56 spin-polarized electrons in a three-dimensional parabolic dot

N = 56 spin-polarized electrons have H = Σ½(pᵢ² + rᵢ²) + ΣV(rᵢⱼ) on ℝ³, in oscillator units, with V = 10/r for each of 1540 pair distances r. This is Hooke's atom with ω = 1/100 in atomic units. E is the ground-state energy.

Bounds are rounded outwards (lower ones down, upper ones up), and the constants in the Onsager bound in the safe direction. Gaps come from the printed numbers.

Filling shells gives 1 × 1.5 + 3 × 2.5 + 6 × 3.5 + 10 × 4.5 + 15 × 5.5 + 21 × 6.5 = 294 for V = 0, of which 292.5 is internal. Keeping fractions x of the internal kinetic energy and y of the trap leaves 292.5√(xy).

Tangent: convexity in r² gives 1/r ≥ 3/(2 × 8.3) − r²/(2 × 8.3³). Over 1540 pairs that uses 56 × 10/8.3³ = 0.97939 of the trap, so E ≥ 1.5 + 292.5√0.02061 + 23100/8.3, at least 2826.62.

Pairs: give them 0.7 of the kinetic energy and 0.99 of the trap, as 1.4p²/56 + 0.99r²/112 + 10/r each. Its levels are certified to be at least 1.8402 in odd states. So E ≥ 1.5 + 292.5√(0.3 × 0.01) + 1540 × 1.8402 ≥ 2851.42. Giving them everything, as Hall and Post do, yields 2853.42, which is better.

Onsager: centre a countercharge 56 on the centre of mass, ρ = 0, filling a ball of radius 8.3. Its potential is at least 84(1 − ρ²/206.67)/8.3, and its self-energy is 1881.6/8.3. Spreading each electron in a ball of radius 8.3/∛56 costs at most 0.9∛56/8.3. As field energy is positive, ΣV + 0.9793857 × ½Σρᵢ² ≥ 10 × (340.04819 − 23.23175) up to rounding, so E ≥ 1.5 + 292.5√0.0206143 + 3168.16440, at least 3211.66.

From above, take the closed-shell determinant at internal frequency Ω. By relative quanta q, with 1/r in units of √(Ω/2π):
q | pairs | ⟨1/r⟩ | product
1 | 22953/64 | 4/3 | 478.188
3 | 8155/16 | 1 | 509.688
5 | 13083/32 | 5/6 | 340.703
7 | 3339/16 | 35/48 | 152.168
9 | 3465/64 | 21/32 | 35.530
The sum is 1516.277, so the energy is 1.5 + 146.25(Ω + 1/Ω) + 6049.070√Ω, and Ω = 0.13 gives E ≤ 3326.54.

Relative to the shift 3326.54 − 294, the gaps are 16% for the tangent, 16% for pairs and 3.8% for Onsager, so 3211.66 ≤ E ≤ 3326.54.

For other N:
N | free | tangent point | tangent bound | radius | Onsager | Ω | upper
28 | 119 | 6.65 | 879.84 | 6.6 | 973.62 | 0.17 | 1025.56
55 | 287.5 | 8.25 | 2742.45 | 8.25 | 3114.27 | 0.13 | 3227.26
57 | 301.5 | 8.35 | 2911.96 | 8.35 | 3310.37 | 0.13 | 3428.19
112 | 742 | 10.45 | 9024.83 | 10.45 | 10440.83 | 0.1 | 10713.68